Weighted clusters for the spin-1/2 XXZ model on the square-octagon lattice with the diameters of its octagons, J = (1, 0.4, 0.3), Δ = 2

Spins 1/2 sit on the infinite square-octagon lattice with the diameters of its octagons. Its 2D cell has four sites (A1 to A4), and A4(0,−1) is A4 shifted by (0,−1) cells. Each cell's ten bonds form three symmetry classes:
class 1, J₁ = 1: A1–A2, A1–A3, A2–A4, A3–A4 (making squares)
class 2, J₂ = 0.4: A1–A4(0,−1), A2–A3(1,0) (making dimers)
class 3, J₃ = 0.3: A1–A4(1,−1), A1–A4(−1,−1), A2–A3(1,1), A2–A3(1,−1) (diameters, making chains)
H = Σ J (SˣᵢSˣⱼ + SʸᵢSʸⱼ + Δ SᶻᵢSᶻⱼ) counts each bond once, with Δ = 2 and ħ = 1. Bound the ground-state energy per site, e.

Bounds are rounded outwards (lower ones down, upper ones up). Unless stated otherwise, gaps and percentages come from the printed numbers.

Let t₁, t₂, t₃ be the means of ⟨SˣSˣ + SʸSʸ⟩ over each class and z₁, z₂, z₃ those of ⟨SᶻSᶻ⟩ over each class. Then e = t₁ + 0.2 t₂ + 0.3 t₃ + 2z₁ + 0.4 z₂ + 0.6 z₃. One bond splits by its total Sᶻ, with levels −1, 0, 0.5 in class 1; −0.4, 0, 0.2 in class 2; −0.3, 0, 0.15 in class 3. Term by term, e ≥ −1 − (1/2) × 0.4 − 0.3 = −1.5000.

Any state bounds e from above. These repeat a unit along the given cell vectors, perhaps with commuting or disjoint gates on top, so that interval arithmetic can evaluate them on the infinite lattice.
optimized unit | repeated by | e ≤
eight unentangled spins | (1,0) (0,2) | −0.65 + 10⁻⁶
eight spins with 20 commuting gates exp(−iθSᶻSᶻ), one a bond, in local axes | (1,0) (0,2) | −0.7283
one 16-site cluster | (2,0) (0,2) | −0.7340
one 16-site cluster joined by four 4-site gates | (2,0) (0,2) | −0.7370

For Anderson's cluster bound, spread one cell's total couplings, 4 for t₁, 0.8 for t₂, 1.2 for t₃, 8 for z₁, 1.6 for z₂ and 2.4 for z₃, over the matching terms in a cluster, to make an operator W. Averaged over its symmetry copies, ⟨W⟩ = 4e in the ground state, so e ≥ λ/4 for its lowest eigenvalue λ. The weights can be tuned, and other terms added with weights that cancel over equivalent places, since neither changes that average. These are five of 38 clusters tried with tuned weights, each the best trade-off of bound and simplicity in its size range, except II, picked as a weaker contrast:
I, A1 with its five neighbours and one further site: A1, A4(0,−1), A2, A3, A4, A4(1,−1), A4(−1,−1)
II, a square with four of its twelve neighbours: A1, A2, A3(1,−1), A4(1,−1), A1(1,0), A2(0,−1), A3(1,0), A4(0,−1)
III, a class-2 bond with six of its eight neighbours and one further site: A1, A4(0,−1), A2(0,−1), A2, A3(0,−1), A1(−1,0), A4(−1,−1), A3, A2(−1,−1)
IV, a square with eight of its twelve neighbours: A1, A2, A3(1,−1), A4(1,−1), A1(1,0), A2(0,−1), A3(1,0), A4(0,−1), A3, A4, A1(1,−1), A2(1,−1)
V, a class-3 bond with its eight neighbours and four further sites: A1, A4(1,−1), A1(1,0), A4(0,−1), A2, A3(1,−1), A2(0,−1), A3(1,0), A3, A2(1,−1), A1(2,0), A4(−1,−1), A4, A1(1,−1)

The table has certified lower bounds on e, with the number of free weights in brackets. The gap is from a row's best bound to the best trial state's energy, relative to that energy's magnitude, 0.7370.
cluster | sites | bonds by class | equal weights | tuned weights | added pair terms | added four-site terms | gap | seconds
I | 7 | 4+1+2 | −0.8691 | −0.8515 (2) | −0.8492 (4) | −0.8492 (6) | 15% | 0.3
II | 8 | 4+4+4 | −1.0357 | none free | none free | none free | 41% | 0.2
III | 9 | 5+3+3 | −0.8476 | −0.8032 (16) | −0.7813 (48) | not run | 6.0% | 0.9
IV | 12 | 10+4+4 | −0.8260 | −0.7711 (8) | −0.7634 (14) | not run | 3.6% | 3
V | 14 | 10+4+6 | −0.8148 | −0.7595 (18) | −0.7498 (56) | not run | 1.7% | 42
On V, tuned weights close 71% of the gap from −0.8148 and added pair terms 12%. The 7 sites of I beat the 8 of II by 0.1865.

Number the sites of IV from 1 to 12. Each row's terms share its weight evenly.
for | terms | equal weight | mean in a ground state of that W | tuned weight
t₁ | 1–2, 3–4 | 0.8 | −0.225 | 1.56
t₁ | 1–9, 2–10, 3–11, 4–12 | 1.6 | −0.236 | 2.15
t₁ | 5–7, 6–8 | 0.8 | −0.346 | 0.02
t₁ | 9–10, 11–12 | 0.8 | −0.279 | 0.27
t₂ | 1–8, 2–7, 3–6, 4–5 | 0.8 | −0.027 | 0.8
t₃ | 1–4, 2–3 | 0.6 | −0.104 | 1.2
t₃ | 5–8, 6–7 | 0.6 | −0.232 | 0
z₁ | 1–2, 3–4 | 1.6 | −0.198 | 4.69
z₁ | 1–9, 2–10, 3–11, 4–12 | 3.2 | −0.197 | 3.14
z₁ | 5–7, 6–8 | 1.6 | −0.210 | 0.6
z₁ | 9–10, 11–12 | 1.6 | −0.209 | −0.43
z₂ | 1–8, 2–7, 3–6, 4–5 | 1.6 | −0.018 | 1.6
z₃ | 1–4, 2–3 | 1.2 | −0.146 | 2.37
z₃ | 5–8, 6–7 | 1.2 | −0.169 | 0.03
Equal weights let t₁ be −0.346 on 5–7 but −0.225 on the equivalent 1–2. Tuning gives these two terms the weights 0.010 and 0.78, and both means become −0.216 in a mixture of the tuned W's lowest states. For total Sᶻ = 0, 1, 2, 3, 4, W's lowest levels are −3.0850, −3.0536, −2.8254, −2.5794, −2.2832, and no other sector goes below the least of them. With these rounded weights, interval Cholesky factorization proves W ≥ −3.0851, so e ≥ −0.7713. The table's −0.7711 comes from a separate certificate, with the weights tuned to seven decimals.

That optimum still tells apart operators that the lattice makes equivalent. Added terms equalize the sets (a), (b) and (c) in turn, each the best of up to four tried, using five of the six further free weights.
set | added terms | mean just before its turn | weight
(a) | Sᶻ₁Sᶻ₆, Sᶻ₃Sᶻ₈, Sᶻ₂Sᶻ₅, Sᶻ₄Sᶻ₇ | −0.011 | −0.747
(a) | Sᶻ₁Sᶻ₇, Sᶻ₂Sᶻ₈, Sᶻ₃Sᶻ₅, Sᶻ₄Sᶻ₆ | 0.018 | −0.192
(a) | Sᶻ₅Sᶻ₁₂, Sᶻ₇Sᶻ₁₀, Sᶻ₈Sᶻ₉, Sᶻ₆Sᶻ₁₁ | 0.026 | 0.939
(b) | SˣSˣ + SʸSʸ on 1–6, 2–5, 3–8, 4–7 | −0.002 | −0.209
(b) | SˣSˣ + SʸSʸ on 1–7, 2–8, 3–5, 4–6 | 0.021 | −0.001
(b) | SˣSˣ + SʸSʸ on 5–12, 6–11, 7–10, 8–9 | 0.056 | 0.21
(c) | Sᶻ₁Sᶻ₃, Sᶻ₂Sᶻ₄ | 0.158 | 0.035
(c) | Sᶻ₅Sᶻ₆, Sᶻ₇Sᶻ₈ | 0.126 | −0.035
The 14 earlier weights are now 1.62, 2.011, −0.004, 0.373, 0.8, 1.197, 0.003, 4.827, 3.98, −0.014, −0.793, 1.6, 2.395, 0.005. With this rounding, W ≥ −3.0545, so e ≥ −0.7637, a gain of 0.0076. With unrounded weights, the three steps bring 72%, 25% and 3% of the gain. The table's −0.7634 comes from a separate certificate, with all 14 free weights tuned to seven decimals.

The best lower bound is the table's entry for V with added pair terms, whose certificate isn't printed. So −0.7498 ≤ e ≤ −0.7370, which is 0.0870 to 0.0998 below the unentangled state's −0.65. Diagonalizing 16 sites with periods (2,−2) (1,1) gives an uncertified −0.6544, which the upper bound rules out for the infinite lattice.
uncertified mean | optimum of cluster V | best trial state | difference × coefficient in e
t₁ | −0.2036 | −0.1695 | 0.0341
t₂ | −0.0285 | −0.0177 | 0.0022
t₃ | −0.0487 | −0.0224 | 0.0079
z₁ | −0.2121 | −0.2227 | −0.0212
z₂ | −0.0097 | −0.0010 | 0.0035
z₃ | −0.1628 | −0.1858 | −0.0138
The last column adds up to 0.0127, which differs from cluster V's gap of 0.0128 owing to rounding.

Retuning cluster IV, without added terms, at other values of Δ gives these bounds, beside some of its uncertified means:
Δ | e ≥ | z₁ | z₂ | z₃
0.5 | −0.4673 | −0.12 | −0.02 | −0.06
1 | −0.5483 | −0.15 | −0.04 | −0.08
1.5 | −0.6502 | −0.18 | −0.04 | −0.12
2.5 | −0.9061 | −0.22 | −0.02 | −0.19
3 | −1.0504 | −0.23 | −0.01 | −0.21
4 | −1.3539 | −0.24 | −0.01 | −0.23
Used as a trial state at another Δ, the original ground state has energy e + (z₁ + 0.2 z₂ + 0.3 z₃)(Δ − 2), which can't be below that row's bound. Since e ≤ −0.7370, Δ = 4 gives z₁ + 0.2 z₂ + 0.3 z₃ ≥ (−1.3539 + 0.7370)/2 ≥ −0.309 and Δ = 1 gives z₁ + 0.2 z₂ + 0.3 z₃ ≤ (−0.5483 + 0.7370)/(−1) ≤ −0.188.